Zero-range trimers of two identical ⁷Li bosons and one ⁶Li atom

Two identical ⁷Li bosons and one ⁶Li atom are at rest in the continuum, with orbital angular momentum L = 0. Units are such that ħ²/2m = 6/7 and 1. The ⁷Li–⁶Li and ⁷Li–⁷Li pairs have zero-range s-wave forces, which act only while the third particle's wave number q is below Λ = 1. The scattering length is a₁ = −50, −200, −3000, ∞, 5000, 300 or 10 for the first, with a₂ = ∞. Enclose the trimers' energies E = −B.

Bounds and ranges are rounded outwards (lower ends down, upper ends up), with λ and each entry of Schur's maximum rounded up. Percentage excesses and successive ratios come from the printed bounds.

Counting levels. Below the dimer threshold, the number of levels under −B equals the number of eigenvalues above 1 of the Skorniakov–Ter-Martirosian kernel K(q, q′) on 0 < q < Λ (Birman–Schwinger). With k = ħ²/2m, a pair ij and its spectator l have kinetic energy κp² + νq², where κ = kᵢ + kⱼ and ν = kₗ + kᵢkⱼ/κ, and d(q) is the pair's inverse scattering amplitude. Passing a particle k from a pair κ to a pair κ′ contributes w/(π sin φ) times the Legendre function Q₀(z) = artanh(1/z), where sin φ = k/√(κκ′) and w counts the exchanges:
⁷Li–⁶Li has κ = 13/7 and ν = 120/91, so d₁(q) = √((120/169)q² + (7/13)B) − 1/a₁;
⁷Li–⁷Li has κ = 12/7 and ν = 10/7, so d₂(q) = √((5/6)q² + (7/12)B) − 1/a₂;
w = 1 and sin φ ≈ 0.5385 give K₁₁ ≈ 0.5911 Q₀[((13/7)q² + (13/7)q′² + B)/(2qq′)]/√(d₁(q) d₁(q′));
w = √2 and sin φ ≈ 0.4804 give K₁₂ ≈ 0.9371 Q₀[((12/7)q² + (13/7)q′² + B)/((12/7)qq′)]/√(d₁(q) d₂(q′)).
K is symmetric, and its other blocks vanish. These decimals are rounded, and everything is calculated from the unrounded κ, ν and sin φ.

Scale invariance. At B = 1/a = 0 and without the cut-off, each block multiplies q^(is − 1/2) by 2w sinh(φs)/[s sin 2φ cosh(πs/2)], with q measured in units of √κ. At s = 0 these form the matrix [1.2532, 1.6820; 1.6820, 0], whose top eigenvalue is at most λ = 2.422. It falls to 1 at s₀ ∈ [1.00745, 1.00746], so when every a is infinite there is an Efimov tower, with energy ratios tending to exp(2π/s₀) ≈ 511. Since Q₀ is positive and falls as B grows, Schur's test rules out levels below −B if d(q) ≥ λq√(ν/κ) for all q < Λ. Take a₁ = 300, where the threshold is at B ≈ 2.063×10⁻⁵. The worst q is Λ, so B ≤ max of κ(λΛ√(ν/κ) + 1/a)² − νΛ², that is of 6.45 and 6.96.

Sharper tests. A trace of K² or K⁴ below 1 also excludes levels. For two-sided bounds, K is interpolated at n Gauss points on each of about 5 panels (more at shallower depths). Analyticity bounds the error in the Hilbert–Schmidt norm by a δ ∝ 3⁻ⁿ, and no eigenvalue moves by more. For the lowest level:
test | B ≥ | B ≤ | its excess over the best lower bound | time
Schur's test | – | 6.96 | 11700% | <0.01 s
tr K² < 1 | – | 0.0933 | 58% | 0.06 s
tr K⁴ < 1 | – | 0.0624 | 5.8% | 0.07 s
n = 7, δ ≈ 0.082 | 0.037 | 0.092 | 56% | 0.08 s
n = 10, δ ≈ 0.0030 | 0.0580 | 0.0600 | 1.7% | 0.08 s
n = 14, δ ≈ 3.7×10⁻⁵ | 0.058971 | 0.058996 | 0.021% | 0.09 s
n = 19, δ ≈ 1.5×10⁻⁷ | 0.05898359 | 0.05898383 | 0.00041% | 0.1 s
At that level K's largest eigenvalues in size are about 1.000, −0.481, 0.198, −0.094 and 0.039; all but the 1 are slack in the traces. The leading eigenvector is 68% ⁷Li–⁶Li and 32% ⁷Li–⁷Li. As the depth below threshold shrinks, the three highest eigenvalues rise (uncertified; the trace runs over all, unrounded):
depth | first | second | third | tr K²
6 | 0.0494 | 0.00023 | 1.3×10⁻⁶ | 0.003010
0.6 | 0.4037 | 0.0248 | 0.00170 | 0.2016
0.06 | 0.9959 | 0.1960 | 0.0380 | 1.270
0.006 | 1.451 | 0.4950 | 0.1554 | 2.921
0.0006 | 1.761 | 0.8219 | 0.3399 | 4.795
6×10⁻⁶ | 2.251 | 1.431 | 0.7685 | 9.387
6×10⁻⁸ | 2.632 | 1.669 | 0.9301 | 12.46

The spectrum, with n = 19 (14 for the last column) and up to five levels. Depths are measured from the threshold.
a₁ | threshold B | depths of the levels | any other is shallower than
−50 | 0 | [0.04899, 0.04900] | 1×10⁻⁹
−200 | 0 | [0.05530, 0.05531]; [3.218×10⁻⁵, 3.219×10⁻⁵] | 1×10⁻⁹
−3000 | 0 | [0.05734, 0.05735]; [0.0001034, 0.0001035]; [1.915×10⁻⁸, 1.917×10⁻⁸] | 1×10⁻⁹
∞ | 0 | [0.057495, 0.057497]; [0.00011015, 0.00011016]; [2.1547×10⁻⁷, 2.1549×10⁻⁷] | 1×10⁻⁹
5000 | 7.429×10⁻⁸ | [0.05758, 0.05759]; [0.0001141, 0.0001142]; [3.633×10⁻⁷, 3.635×10⁻⁷] | 1×10⁻⁹
300 | 2.063×10⁻⁵ | [0.05896, 0.05897]; [0.0001687, 0.0001688] | 2×10⁻⁹
10 | 0.01857 | [0.09295, 0.09296] | 2×10⁻⁶
At a = ∞ successive ratios lie in [521.9, 522.0] and [511.1, 511.3], against the limit of about 511.